Grand potential of free fermions on the stacked kagome lattice with two types of bond at T = 1

The infinite stacked kagome lattice has sites A, B and C in each cell (r₁,r₂,r₃). With a bare letter meaning cell 0, the bonds of type 1 are the translates of A–A(0,0,1), A–B, A–B(−1,0,0), A–C, A–C(0,−1,0), B–B(0,0,1), B–C and B–C(1,−1,0); those of type 2 are the translates of C–C(0,0,1). Spinless fermions hop with the one-particle matrix h, whose elements are −2 on type 1 and −1 on type 2, with site energies 1 on A, B and −1 on C measured from the chemical potential. With Boltzmann's constant 1, bound W = 1/6 − T ln 2 − Ω, where Ω is the grand potential per site.

Bounds are rounded outwards (lower ones down, upper ones up), and the gaps between them come from the printed numbers. The factor by which the site weights grow is rounded up to a multiple of 1/2.

Over h's eigenvalues ε, Ω = ⟨ε⟩/2 − T⟨ln 2cosh(ε/2T)⟩. So W is the mean of g(x) = ln cosh((1/2)√x) over the spectrum of x = h². As a sum of T ln(1 + x/ν²) over Matsubara frequencies ν, g has derivatives of alternating sign. The absolute entries of h map the site weights (7, 7, 6) to (87, 87, 74), at most 25/2 times as much, so x ≤ 625/4.

Summing the squares in a row of hᵏ gives the diagonal of h²ᵏ.
At A and B, h²: 6×2² + 1² = 25; h⁴: 25² + 4×8² + 4×6² + 14×4² = 1249; h⁶: 2×118² + 2×106² + 2×82² + 25² + 8×24² + 12×20² + 4×18² + 2×16² + 4×14² + 8×12² + 14×8² + 6×4² = 78537.
At C, h²: 4×2² + 3×1² = 19; h⁴: 19² + 8×6² + 12×4² + 2×2² + 2×1² = 851; h⁶: 4×82² + 2×70² + 55² + 12×20² + 8×18² + 10×16² + 8×14² + 4×12² + 12×8² + 2×3² + 2×1² = 52605.

For k = 0, 1, …, the moments mₖ = ⟨xᵏ⟩ begin 1, 23, 3349/3, 69893, 15109973/3, 1199459579/3, 102418482367/3. The means of (625/4 − x)xᵏ begin 533/4, 29729/12, 1254409/12, 70609483/12, 1548631603/4.

A Gauss, Radau or Lobatto rule replaces the spectrum by a few weighted nodes with the same moments up to order K, fixing none, one or both ends of x's range as nodes. The others are the roots of a polynomial that is orthogonal under the weight which vanishes at those ends. The rule integrates a Hermite interpolant of g, whose remainder has one sign, so rules with a node at 0 give lower bounds and the others upper bounds.
K = 1: Lobatto gives (533/625) g(0) + (92/625) g(625/4), so W ≥ 0.817.
   Gauss gives g(23), so W ≤ 1.713.
K = 2: Radau gives 0.5261 g(0) + 0.4739 g(3349/69), so W ≥ 1.322.
   Radau gives 0.9680 g(18.59) + 0.03202 g(625/4) ≈ 1.429 + 0.178, so W ≤ 1.607.
K = 3: Lobatto gives 0.4770 g(0) + 0.5148 g(42.19) + 0.008184 g(625/4) ≈ 0 + 1.316 + 0.045, so W ≥ 1.361.
   Gauss, from the roots of 2643x² − 198978x + 1626025, gives 0.7586 g(9.328) + 0.2414 g(65.96) ≈ 0.668 + 0.813, so W ≤ 1.481.
K = 4: Radau, from the roots of x² − 104.66x + 2041.2, gives 0.36755 g(0) + 0.50739 g(25.92) + 0.12506 g(78.74) ≈ 0 + 0.943 + 0.468, so W ≥ 1.411.
   Radau, from the roots of x² − 67.3914x + 468.461, gives 0.7116 g(7.871) + 0.28596 g(59.521) + 0.002424 g(625/4) ≈ 0.5467 + 0.9050 + 0.0135, so W ≤ 1.466.

Gaps are relative to the last row's midpoint, W ≈ 1.44, and some odd K are skipped.
K | W ≥ | W ≤ | gap/W
5 | 1.419 | 1.447 | 1.9%
6 | 1.429 | 1.443 | 0.97%
7 | 1.4315 | 1.4383 | 0.47%
8 | 1.4341 | 1.4376 | 0.24%
10 | 1.43528 | 1.43618 | 0.063%
12 | 1.43558 | 1.43584 | 0.018%
14 | 1.435667 | 1.435737 | 0.0049%
These rules and 14 exact moments took 0.4 s. The high-temperature series begins with about 2.875 − 5.814 + 24.27 − 132.7 ≈ −111.4, with growing terms. At K = 8, knowing only x ≤ 625/2 gives W ≤ 1.4380, and having no ceiling W ≤ 1.4383, which multiply the gap by 1.1 and 1.2.

Now reverse the hopping's sign on the A–B(−1,0,0) bonds.
At A and B, h²: 6×2² + 1² = 25; h⁴: 25² + 5×8² + 4×6² + 14×4² = 1313; h⁶: 2×118² + 114² + 106² + 90² + 82² + 57² + 2×44² + 8×24² + 2×22² + 12×20² + 2×18² + 4×14² + 4×12² + 14×8² + 8×4² = 87433.
At C, h²: 4×2² + 3×1² = 19; h⁴: 19² + 8×6² + 12×4² + 2×2² + 2×1² = 851; h⁶: 2×90² + 2×82² + 2×70² + 23² + 4×22² + 8×20² + 4×18² + 8×16² + 8×14² + 12×8² + 8×4² + 2×3² + 2×1² = 50941.
The moments become 1, 23, 1159, 75269, 5452999, 1262938619/3, …, first differing at m₂. With the same K for both models, it takes K = 8 to prove that this raises Ω, by W ≤ 1.4318 against the old bound, W ≥ 1.4341.